Local energies of the antiferromagnetic Ising chain in a tilted field

Each site n ∈ ℤ has a spin ½, with Pauli matrices Xₙ, Yₙ, Zₙ, and

H = Σₙ [ZₙZₙ₊₁ − 0.75 Xₙ − 0.5 Zₙ].

Bound the ground-state energy per site, e, by Barta's inequality with Jastrow functions.

Bounds are rounded outwards (lower ones down, upper ones and ⟨H⟩ up), but a fraction's decimal after ≈ is rounded to the nearest. Gaps come from the printed bounds.

No off-diagonal element in the z basis is positive. The ground state is then nonnegative, so for any ψ > 0, e is an average of the local energy Hψ/ψ per site over configurations, and at least its minimum.

For ψ = 1 the local energy is −0.25 on the repeated pattern ↑, 0.75 on ↓, −1.75 on ↑↓, −1.25 on ↑↑↓ and −1 on ↑↑↑↓, and a search of all patterns finds nothing lower than −1.75.

For ψ = Πₙ u^((1/2) Zₙ) v^((1/2) ZₙZₙ₊₁), lowering Zₙ multiplies ψ by u⁻¹ v^(−Zₙ₋₁ − Zₙ₊₁) (with the values before the move).

pattern | local energy | at u = 5/4, v = 3/5
↑ | 0.5 − 0.75u⁻¹v⁻² | −1.1667
↓ | 1.5 − 0.75uv⁻² | −1.1042
↑↓ | −1 − 0.375(u⁻¹v² + uv²) | −1.27675
↑↑↓ | −0.5 − 0.5u⁻¹ − 0.25uv² | −1.0125

Each piece of the local energy depends on at most three consecutive spins, so a configuration is a path through overlapping words, and the lowest is a cycle. The table shows a few, including the lowest from a search of them all, the pattern ↑↓, so e ≥ −1.27675.

For ψ = Πₙ u^((1/2) Zₙ) v^((1/2) ZₙZₙ₊₁) w^((1/2) ZₙZₙ₊₂), lowering Zₙ multiplies ψ by u⁻¹ v^(−Zₙ₋₁ − Zₙ₊₁) w^(−Zₙ₋₂ − Zₙ₊₂).

pattern | local energy | at u = 11/9, v = 7/12, w = 7/6
↑ | 0.5 − 0.75u⁻¹v⁻²w⁻² | −0.8249
↓ | 1.5 − 0.75uv⁻²w⁻² | −0.4792
↑↓ | −1 − 0.375(u⁻¹v²w⁻² + uv²w⁻²) | −1.1913
↑↑↓ | −0.5 − 0.5u⁻¹ − 0.25uv²w² | −1.0506
↑↑↑↓ | −0.25 − 0.1875(u⁻¹v⁻²w² + uv²w²) − 0.375u⁻¹w⁻² | −1.1952
↑↑↑↓↓↓ | 1/3 − 0.125(u⁻¹v⁻²w² + uv⁻²w²) − 0.25(u⁻¹ + u) | −1.1970

With words of five spins, the search finds no cycle below the pattern ↑↑↑↓↓↓, so e ≥ −79/66 ≈ −1.1970.

For ψ = Πₙ u^((1/2) Zₙ) v^((1/2) ZₙZₙ₊₁) w^((1/2) ZₙZₙ₊₂) t^((1/2) ZₙZₙ₊₃), lowering Zₙ multiplies ψ by u⁻¹ v^(−Zₙ₋₁ − Zₙ₊₁) w^(−Zₙ₋₂ − Zₙ₊₂) t^(−Zₙ₋₃ − Zₙ₊₃).

pattern | local energy | at u = 13/10, v = 16/25, w = 11/9, t = 13/14
↑ | 0.5 − 0.75u⁻¹v⁻²w⁻²t⁻² | −0.5935
↓ | 1.5 − 0.75uv⁻²w⁻²t⁻² | −0.3480
↑↓ | −1 − 0.375(u⁻¹v²w⁻²t² + uv²w⁻²t²) | −1.1835
↑↑↓ | −0.5 − 0.5u⁻¹t⁻² − 0.25uv²w²t⁻² | −1.1767
↑↑↑↓ | −0.25 − 0.1875(u⁻¹v⁻²w²t⁻² + uv²w²t²) − 0.375u⁻¹w⁻² | −1.1818
↑↓↓↓ | 0.25 − 0.1875(u⁻¹v²w²t² + uv⁻²w²t⁻²) − 0.375uw⁻² | −1.1834

With words of seven spins, the search finds no cycle below the pattern ↑↓, so e ≥ −1.1835.

A matrix-product state of bond dimension 16 gives e ≤ −1.1556. Each row below optimizes one factor for every product of z components of its type. The factors printed above were simplified, so a row of the same type can do better. A gap is the distance to −1.1556 as a fraction of |e| ≈ 1.1556.

products | factors | e ≥ | gap | some lowest patterns | ⟨H⟩ in ψ | time
one site | 1 | −1.75 | 51% | ↑↓ | −0.74999 | 0.01 s
pairs, distance ≤ 1 | 2 | −1.262 | 9.2% | ↑, ↓, ↑↓ | −1.083 | 0.01 s
pairs, distance ≤ 2 | 3 | −1.193 | 3.2% | ↑↓, ↑↑↑↓, ↑↑↑↓↓↓ | −1.116 | 0.01 s
pairs, distance ≤ 3 | 4 | −1.1832 | 2.4% | ↑↓, ↑↑↓, ↑↑↑↓ | −1.121 | 0.02 s
pairs, distance ≤ 4 | 5 | −1.178 | 1.9% | ↑↓, ↑↑↓, ↑↑↑↓ | −1.124 | 0.01 s
pairs, distance ≤ 5 | 6 | −1.177 | 1.9% | ↑↓, ↑↑↓, ↑↑↑↓↑↓ | −1.125 | 0.04 s
pairs, distance ≤ 6 | 7 | −1.175 | 1.7% | ↑↓, ↑↑↓, ↑↑↑↓↑↓ | not computed | 0.1 s
degree ≤ 4, distance ≤ 4 | 15 | −1.1648 | 0.80% | ↓, ↑↓, ↑↑↓ | −1.136 | 0.1 s
degree ≤ 4, distance ≤ 5 | 26 | −1.1625 | 0.60% | ↑↓, ↑↑↓, ↑↓↓ | −1.140 | 0.4 s

So local energies and that state give −1.1625 ≤ e ≤ −1.1556. The lower bound comes from the optimized factors of the row “degree ≤ 4, distance ≤ 5”, by a separate certificate that is not printed. For comparison, locally translation-invariant density matrices on six spins give e ≥ −1.1619 (0.1 s). Altogether, with those density matrices, −1.1619 ≤ e ≤ −1.1556.